Nucleation of superconductivity in a film in a stepped magnetic field

The linearized Ginzburg–Landau operator H = −∂²/∂x² + (−i∂/∂y − A(x))² acts in the continuum strip, with ∂ψ/∂x = ½ψ at x = 0 and ∂ψ/∂x = −½ψ at x = 1. The field B = A′ is 1 for 0 < x < 0.5 and 2 for 0.5 < x < 1, and A(0) = 0. Enclose E, the bottom of the spectrum.

Bounds are rounded outwards (lower ones down, upper ones up), and the least values of G and the parabolas' minima are rounded down. Gaps come from the printed numbers.

Here A = x and 2x − 0.5 in turn. For ψ = e^(iky)f(x), the potential for f is (A − k)², with lowest level E(k).

From above, take f = 2 + x − x² on 0 < x < 1.
x | ∫f² | ∫f′² | ∫Af² | ∫A²f²
0 to 0.5 | 47/20 | 1/6 | 1171/1920 | 2773/13440
0.5 to 1 | 47/20 | 1/6 | 2213/960 | 16487/6720
The best k is ⟨A⟩ ≈ 0.62023, with energy 0.0709 + 0.5659 − 0.3847 + 0.8511 (the last from the boundary), so E ≤ 1.104.

At k = 0.6, for any continuous F, expanding ∫(f′ + Ff)² ≥ 0 bounds E(k) by the least of G = F′ − F² + (A − 0.6)².
x | F | G | least
0 to 0.25 | −0.5 + 0.96x | 1.07 − 0.24x + 0.0784x² | 1.014
0.25 to 0.5 | −0.51 + x | 1.0999 − 0.18x | 1.009
0.5 to 0.75 | −0.53 + 1.04x | 1.9691 − 3.2976x + 2.9184x² | 1.037
0.75 to 1 | −0.44 + 0.92x | 1.9364 − 3.5904x + 3.1536x² | 1.017
The boundary terms have the right sign, as F(0) = −0.5 ≥ −0.5 and F(1) = 0.48 ≤ 0.5, so E(0.6) ≥ 1.009, against an uncertified estimate of 1.102.

A ranges from 0 to 1.5, and beyond those k the potential only rises. In between, E(k) − k² is a minimum of functions linear in k, so it's concave and lies above its chords. Fine step potentials bound E(k) at each node:
k | E(k) ≥ | parabola below E back to the last node (rounded) | its minimum
0 | 1.457 | – | –
0.6 | 1.102 | k² − 1.1917k + 1.4570 | 1.101 at 0.60
1.5 | 1.834 | k² − 1.2867k + 1.5140 | 1.100 at 0.64
The weakest stretch, 0.6 to 1.5, gives E ≥ 1.100.

Finite elements at k = 0.616 give E ≤ 1.102082. Adding nodes where the bound is weakest, with each E(k) bounded to five places:
nodes | weakest k | lower | gap/max abs(B) | seconds
2 | 0.62 | 1.067 | 0.018 | 0.03
4 | 0.62 | 1.10179 | 1.5e-4 | 0.05
5 | 0.62 | 1.101981 | 5.1e-5 | 0.05
With 5 nodes, the parabolas stay above the unrounded upper bound outside [0.6, 0.64], so any minimizing k lies there.

At k = 0.616, ⟨x⟩ ≈ 0.50, ⟨(A − k)²⟩ ≈ 0.179 and E″ ≈ 1.9, and the regions hold 0.5041 and 0.4959 of the state (uncertified).